Building the Kantorovich potential of six atoms on 11 sites of a triangular lattice

A finite lattice model has six atoms, at most one per site. Along two unit vectors at 60°, the sites are A (3,0), B (2,1), C (3,1), D (4,1), E (0,2), F (1,2), G (2,2), H (3,2), J (1,3), K (2,3), L (3,3):

      A
     B C D
  E F G H
     J K L

The soft-core pair energy 100/(1 + r⁶/64) is rounded to w = 98, 70, 50, 16, 8, 3 at squared distances r² = 1, 3, 4, 7, 9, 13. The mean occupations are ρ = A 0.8, B 0.2, C 0.8, D 0.6, E 0.8, F 0.5, G 0.2, H 0.7, J 0.5, K 0.2, L 0.7. A plan is a mixture of configurations (lists of occupied sites) with these means, and V is the least mean repulsion of any plan. No quantum state with these occupations has less.

The pair energies are
   B  C  D  E  F  G  H  J  K  L
A 98 98 70 16 50 70 50 16 16  8
B    98 50 70 98 98 70 70 50 16
C       98 16 70 98 98 50 70 50
D           3 16 70 98 16 50 70
E             98 50  8 70 16  3
F                98 50 98 70 16
G                   98 98 98 70
H                      70 98 98
J                         98 50
K                            98

Given any potential u on the sites, call a configuration's repulsion minus its sum of u its net energy. If c is the lowest of the 462 net energies, averaging gives V ≥ c + Σ u_i ρ_i. Start from the Fermi–Amaldi potential, 5/6 of Σ_{j≠i} w_ij ρ_j, rounded: u = A 203, B 347, C 306, D 254, E 122, F 277, G 393, H 305, J 254, K 302, L 191. The lowest is ABDFKL, with c = 776 − 203 − 347 − 254 − 277 − 302 − 191 = −798, so V ≥ −798 + 1478.3 = 680.3.

If every lowest configuration has at most k atoms in a set S, but ρ(S) > k, raising u on S by δ gains δ(ρ(S) − k), until a fuller configuration ties. Each step scans many sets for an S with a large gain. It lists the configurations that are lowest, then one that ties with them soonest and its present net energy.
1. S = ACEFHL has ρ = 4.3 but gets 3 from ABDFKL. ACEFHL has 6 there, at 729 − 203 − 306 − 122 − 277 − 305 − 191 = −675, so δ = 123/3 = 41. Now u = (244, 347, 347, 254, 163, 318, 393, 346, 254, 302, 232), c = −921, V ≥ 733.6.
2. S = CDHJ has ρ = 2.6 but gets at most 2 from ABDFKL, ACEFHL. BCDFJL has 3 there, at 866 − 347 − 347 − 254 − 318 − 254 − 232 = −886, so δ = 35. Now u = (244, 347, 382, 289, 163, 318, 393, 381, 289, 302, 232), c = −991, V ≥ 754.6.
3. S = ABCDEG has ρ = 3.4 but gets 3 from ACEFHL, BCDFJL. BCDEJL has 4 there, at 730 − 347 − 382 − 289 − 163 − 289 − 232 = −972, so δ = 19. Now u = (263, 366, 401, 308, 182, 318, 412, 381, 289, 302, 232), c = −1048, V ≥ 762.2.
4. S = ADGL has ρ = 2.3 but gets 2 from ACEFHL, BCDEJL, BCDFJL. ACDEJL has 3 there, at 634 − 263 − 401 − 308 − 182 − 289 − 232 = −1041, so δ = 7. Now u = (270, 366, 401, 315, 182, 318, 419, 381, 289, 302, 239), c = −1062, V ≥ 764.3.
5. S = K has ρ = 0.2 but gets none from ACDEJL, ACEFHL, BCDEGL, BCDEJL, BCDFJL. ADEFHK has 1 there, at 709 − 270 − 315 − 182 − 318 − 381 − 302 = −1059, so δ = 3. Now u = (270, 366, 401, 315, 182, 318, 419, 381, 289, 305, 239), c = −1062, V ≥ 764.9.
6. S = GHJ has ρ = 1.4 but gets 1 from ACDEJL, ACEFHL, ADEFHK, BCDEGL, BCDEJL, BCDFJL. ACDEHJ has 2 there, at 777 − 270 − 401 − 315 − 182 − 381 − 289 = −1061, so δ = 1. Now u = (270, 366, 401, 315, 182, 318, 420, 382, 290, 305, 239), c = −1063, V ≥ 765.3.

The lowest configurations can now be mixed into ρ, and such a plan attains the bound:
probability | configuration | repulsion | sum of u
0.3 | ACEFHL | 729 | 1792
0.2 | ADEGHK | 811 | 1874
0.2 | BCDFJL | 866 | 1929
0.1 | ACDEHJ | 777 | 1840
0.1 | ACDEJL | 634 | 1697
0.1 | ACEHJL | 701 | 1764
Hence V = 0.3·729 + 0.2·811 + 0.2·866 + 0.1·777 + 0.1·634 + 0.1·701 = 765.3, which is 121.08 below the mean field, Σ_{i<j} w_ij ρ_i ρ_j = 886.38. Relative to that 121.08, the gap was 70% initially, 26% after step 1, 2.6% after step 3 and 0.33% after step 5.